Three strictly correlated electrons in a harmonic dot

In the continuous plane, three electrons have the angle-averaged density ρ of oscillator orbitals of unit length. By radial nodes and angular momentum, the occupations are 1 in (0, 0) and 2 in (0, 1). Pairs at distance d repel with w = 1/√(d² + 0.25). V is the least mean repulsion of any plan, a joint distribution of the 3 positions with density ρ.

Bounds on V are rounded outwards (lower ones down, upper ones up), and percentages come from the printed numbers.

A first bound uses only ∫r²ρ = 1·1 + 2·2 = 5. As Σ_{i<j} d² = 3Σ|r_i|² − |Σr_i|², the mean d² of the 3 pairs is at most 1·5 = 5, and since w is falling and convex in d², V is at least 3 times w at that d²: V ≥ 1.30.

Upper bounds. The mean number N(r) within r is 1, 2 at r = 0.926, 1.39. Cut ρ into 1200 thin annuli of equal weight, deal them into 400 equally likely configurations, optimize each one's angles and rotate it at random. Placing electrons at N(r) = t, 1 + t, 2 + t for 0 < t < 1 gives V ≤ 1.48054, the zigzag t, 2 − t, 2 + t gives 1.45433, and annealing the deal gives 1.44540 (2 s).

Lower bounds. Suppose w ≥ g = u(r) + u(r′) + Σ_{l≤L} K_l(r, r′) cos lθ at all radii and mutual angles θ, where each kernel K_l is positive semidefinite. Summed over all pairs and self-pairs, its term is a sum of squared multipole moments, which average at least those of ρ (zero for l > 0). So V ≥ 2∫ρu + ½∬ρρK₀ − ½Σ∫ρK_l(r, r). A semidefinite program finds g in 18 radial splines, and interval arithmetic checks it everywhere, lowering it slightly where needed. Gaps to the best plan are relative to its repulsion:
L | unknowns | V ≥ | gap | time | g at r = r′ = 1.2
0 | 171 | 1.29405 | 10% | 4 s | 0.408
1 | 342 | 1.44480 | 0.042% | 6 s | 0.543 + 0.151 cos θ
2 | 513 | no gain | 0.042% | 7 s | 0.543 + 0.150 cos θ
3 | 684 | no gain | 0.042% | 9 s | 0.543 + 0.151 cos θ
Terms of g under 0.0005 in size are left out.

So 1.44480 ≤ V ≤ 1.44540. What follows is uncertified.

The bound's derivative approximates the Kantorovich potential v = δV/δρ; a trap −v would balance the repulsion. The last three columns are averages over the best plan, for an electron at r and for the count within r:
r | N(r) | ρ | v − v(2) | outward force | distance to nearest neighbour | count's variance
0.43 | 0.20 | 0.36 | 0.625 | 0.35 | 1.7 | 0.16
0.72 | 0.60 | 0.39 | 0.509 | 0.43 | 1.5 | 0.24
0.88 | 0.90 | 0.37 | 0.439 | 0.44 | 1.7 | 0.36
1 | 1.16 | 0.35 | 0.385 | 0.45 | 1.8 | 0.23
1.2 | 1.61 | 0.29 | 0.297 | 0.43 | 1.8 | 0.39
1.3 | 1.82 | 0.26 | 0.255 | 0.42 | 1.9 | 0.63
1.4 | 2.03 | 0.22 | 0.214 | 0.41 | 1.8 | 0.63
1.6 | 2.37 | 0.15 | 0.136 | 0.37 | 1.8 | 0.50
2 | 2.80 | 0.052 | 0 | 0.31 | 2.3 | 0.16

How closely the rounded series for g follow w at r = r′ = 1.2:
θ | w | L = 1
15° | 1.695 | 0.689
30° | 1.254 | 0.674
45° | 0.956 | 0.650
60° | 0.769 | 0.619
75° | 0.648 | 0.582
90° | 0.565 | 0.543
105° | 0.508 | 0.504
120° | 0.468 | 0.468
150° | 0.422 | 0.412
180° | 0.408 | 0.392

Each program's dual is a relaxed pair distribution. In any plan 3 + 2⟨Σ_{i<j} cos lθ⟩ is a mean square, but these distributions need to keep it nonnegative only for l ≤ L:
l | L = 1 | plan
1 | 0.1 | 0.1
2 | 0.1 | 0.2
3 | 8 | 8
4 | 0.3 | 1.0
5 | 0.9 | 0.5
6 | 7 | 7

Some of the plan's configurations, as radii and angles from the outermost, with their repulsion before rounding:
1.7 at 0°, 1.7 at 132°, 0.31 at 246°: repulsion 1.38
1.5 at 0°, 1.5 at 121°, 0.52 at 241°: repulsion 1.46
2.0 at 0°, 0.98 at 114°, 0.66 at 254°: repulsion 1.42
2.3 at 0°, 0.80 at 108°, 0.78 at 253°: repulsion 1.38
1.3 at 0°, 1.1 at 118°, 0.88 at 241°: repulsion 1.53